Zero-range trimers of one atom each of ⁵³Cr, ⁴⁰K and ²³Na

One atom each of ⁵³Cr, ⁴⁰K and ²³Na are at rest in the continuum, with orbital angular momentum L = 0. Units are such that ħ²/2m = 23/53, 23/40 and 1. The ⁵³Cr–²³Na and ⁴⁰K–²³Na pairs alone have zero-range s-wave forces, which act only while the third particle's wave number q is below Λ = 1. The scattering length is a₁ = −50, −200, −3000, ∞, 1000, 100 or 20 for the first, with a₂ = 30. Enclose the trimers' energies E = −B.

Bounds and ranges are rounded outwards (lower ends down, upper ends up), with λ and each entry of Schur's maximum rounded up. Percentage excesses come from the printed bounds.

Counting levels. Below the dimer threshold, the number of levels under −B equals the number of eigenvalues above 1 of the Skorniakov–Ter-Martirosian kernel K(q, q′) on 0 < q < Λ (Birman–Schwinger). With k = ħ²/2m, a pair ij and its spectator l have kinetic energy κp² + νq², where κ = kᵢ + kⱼ and ν = kₗ + kᵢkⱼ/κ, and d(q) is the pair's inverse scattering amplitude. Passing a particle k from a pair κ to a pair κ′ contributes w/(π sin φ) times the Legendre function Q₀(z) = artanh(1/z), where sin φ = k/√(κκ′) and w counts the exchanges:
⁵³Cr–²³Na has κ = 76/53 and ν ≈ 0.8776, so d₁(q) = √(0.6120q² + (53/76)B) − 1/a₁;
⁴⁰K–²³Na has κ = 63/40 and ν ≈ 0.7990, so d₂(q) = √(0.5073q² + (40/63)B) − 1/a₂;
w = 1 and sin φ ≈ 0.6654 give K₁₂ ≈ 0.4784 Q₀[((63/40)q² + (76/53)q′² + B)/(2qq′)]/√(d₁(q) d₂(q′)).
K is symmetric, and its other blocks vanish. These decimals are rounded, and everything is calculated from the unrounded κ, ν and sin φ.

Scale invariance. At B = 1/a = 0 and without the cut-off, each block multiplies q^(is − 1/2) by 2w sinh(φs)/[s sin 2φ cosh(πs/2)], with q measured in units of √κ. At s = 0 these form the matrix [0, 1.4657; 1.4657, 0], whose top eigenvalue is at most λ = 1.466. It falls to 1 at s₀ ∈ [0.62190, 0.62191], so when every a is infinite there is an Efimov tower, with energy ratios tending to exp(2π/s₀) ≈ 2.442×10⁴. Since Q₀ is positive and falls as B grows, Schur's test rules out levels below −B if d(q) ≥ λq√(ν/κ) for all q < Λ. Take a₁ = −200, where the threshold is at B ≈ 0.001750. The worst q is Λ, so B ≤ max of κ(λΛ√(ν/κ) + 1/a)² − νΛ², that is of 0.993 and 1.03.

Sharper tests. A trace of K² or K⁴ below 1 also excludes levels. For two-sided bounds, K is interpolated at n Gauss points on each of about 8 panels (more at shallower depths). Analyticity bounds the error in the Hilbert–Schmidt norm by a δ ∝ 3⁻ⁿ, and no eigenvalue moves by more. For the lowest level:
test | B ≥ | B ≤ | its excess over the best lower bound | time
Schur's test | – | 1.03 | 27450% | <0.01 s
tr K² < 1 | – | 0.0297 | 694% | 0.06 s
tr K⁴ < 1 | – | 0.0108 | 189% | 0.08 s
n = 7, δ ≈ 0.23 | – | 0.0280 | 649% | 0.06 s
n = 10, δ ≈ 0.0087 | 0.0035 | 0.0040 | 7.0% | 0.1 s
n = 14, δ ≈ 0.00011 | 0.003735 | 0.003742 | 0.090% | 0.1 s
n = 19, δ ≈ 4.4×10⁻⁷ | 0.003738627 | 0.003738664 | 0.00099% | 0.2 s
At that level K's largest eigenvalues in size are about 1.000, −1.000, 0.378, −0.378 and 0.132; all but the 1 are slack in the traces. As the depth below threshold shrinks, the three highest eigenvalues rise (uncertified; the trace runs over all, unrounded):
depth | first | second | third | tr K²
0.2 | 0.3700 | 0.0422 | 0.00559 | 0.2775
0.02 | 0.7342 | 0.1896 | 0.0496 | 1.155
0.002 | 0.9995 | 0.3775 | 0.1321 | 2.323
0.0002 | 1.154 | 0.5008 | 0.1917 | 3.253
2×10⁻⁵ | 1.219 | 0.5479 | 0.2134 | 3.683
2×10⁻⁷ | 1.250 | 0.5680 | 0.2222 | 3.886

The spectrum, with n = 19 (14 for the last column) and up to five levels. Depths are measured from the threshold.
a₁ | threshold B | depths of the levels | any other is shallower than
−50 | 0.001750 | [0.001125, 0.001126] | 2×10⁻⁷
−200 | 0.001750 | [0.001988, 0.001989] | 2×10⁻⁷
−3000 | 0.001750 | [0.002317, 0.002318] | 2×10⁻⁷
∞ | 0.001750 | [0.002342, 0.002343] | 2×10⁻⁷
1000 | 0.001750 | [0.002416, 0.002417] | 2×10⁻⁷
100 | 0.001750 | [0.003154, 0.003155] | 2×10⁻⁷
20 | 0.003585 | [0.006132, 0.006133] | 4×10⁻⁷